Spectral gap of wires joined as a complete bipartite graph K₃,₃

The wires are AF, BE of length 1; AD, BF, CD, CE of length 2; AE, BD, CF of length 3. The Hamiltonian is −d²/dx², with ψ continuous and outgoing slopes that add up to zero at each vertex, so λ₁ = 0. Bound the gap λ₂. Does an extra wire raise it or lower it?

Bounds are rounded outwards (lower ones down, upper ones up). Percentages and ratios come from the printed bounds.

No single cut disconnects the graph, so rearrangement compares it with a ring of the same length 19: λ₂ ≥ 4π²/361 ≥ 0.109.

From above, take ψ linear on each wire, with A = −5, B = −6, C = 10, D = 10, E = −5, F = −6.

wire | ℓ | ∫ψ′² | ∫ψ | ∫ψ²
AD | 2 | 225/2 | 5 | 50
AE | 3 | 0 | −15 | 75
AF | 1 | 1 | −11/2 | 91/3
BD | 3 | 256/3 | 6 | 76
BE | 1 | 1 | −11/2 | 91/3
BF | 2 | 0 | −12 | 72
CD | 2 | 0 | 20 | 200
CE | 2 | 225/2 | 5 | 50
CF | 3 | 256/3 | 6 | 76
all | 19 | 1193/3 | 4 | 1979/3

With its mean removed, λ₂ ≤ (1193/3)/(1979/3 − 4²/19) = 22667/37553 ≤ 0.6037.

On all such functions, ∫ψ′² − 0.6∫ψ² has the diagonal (0.6333, 0.6333, −0.06667, −0.06667, 0.6333, 0.6333) and the off-diagonals −1.1 for ℓ = 1, −0.7 for ℓ = 2 and −0.6333 for ℓ = 3. Of its pivots 0.633, 0.633, −0.067, 5.88, 0.198, 0.057, one is negative, so these functions' gap exceeds 0.6. The rest of a general ψ vanishes at the vertices, adds its energy without a cross term, and costs at least π²/9. By Cauchy–Schwarz, 1/λ₂ ≤ 1/0.6 + 9/π², so λ₂ ≥ 0.3878. Dividing the wires into equal elements, the same two arguments give:

length | nodes | lower | upper | width/upper | time
1 | 16 | 0.484 | 0.510 | 5.1% | 1 ms
1/2 | 35 | 0.4878 | 0.4940 | 1.3% | 2 ms
1/4 | 73 | 0.4887 | 0.4903 | 0.33% | 4 ms
1/8 | 149 | 0.48890 | 0.48929 | 0.080% | 10 ms

On a wire of length ℓ, a solution of energy k² is fixed by its end values, which allows an exact count. The number of levels below k² is Σ⌊kℓ/π⌋ plus the number of negative Gaussian pivots of the vertex matrix with diagonal Σ cot kℓ and off-diagonals −1/sin kℓ.

Here every kℓ is below π, so only the pivots count.

k | pivots, A to F | count
0.69926 | 0.781, 0.781, −0.234, 1.14, 0.066, 0.00081 | 1
0.69927 | 0.781, 0.781, −0.234, 1.14, 0.065, −0.00016 | 2

The count alone gives 0.488964 ≤ λ₂ ≤ 0.488979, and its lower bound is 4.5 times the first one.

An extra wire adds both a connection and some length. The same count is repeated for four of the 15 pairs of vertices, starting where the trial ψ differs most.

added | ℓ | trial ψ at its vertices | new λ₂ ≥ | new λ₂ ≤ | change of midpoint
BC | 1 | −6, 10 | 0.49033 | 0.49034 | +0.28%
BC | 3 | −6, 10 | 0.45909 | 0.45910 | −6.1%
BC | 8 | −6, 10 | 0.16728 | 0.16729 | −66%
AC | 1 | −5, 10 | 0.48639 | 0.48640 | −0.53%
AC | 3 | −5, 10 | 0.44614 | 0.44615 | −8.8%
AC | 8 | −5, 10 | 0.16885 | 0.16886 | −65%
AB | 1 | −5, −6 | 0.47143 | 0.47144 | −3.6%
AB | 3 | −5, −6 | 0.41791 | 0.41792 | −15%
AB | 8 | −5, −6 | 0.16686 | 0.16687 | −66%
AE | 1 | −5, −5 | 0.46956 | 0.46957 | −4.0%
AE | 3 | −5, −5 | 0.41270 | 0.41271 | −16%
AE | 8 | −5, −5 | 0.16546 | 0.16547 | −66%

Among these, the largest rise is 0.28%, for BC of length 1, and the largest fall is 66%, for AE of length 8.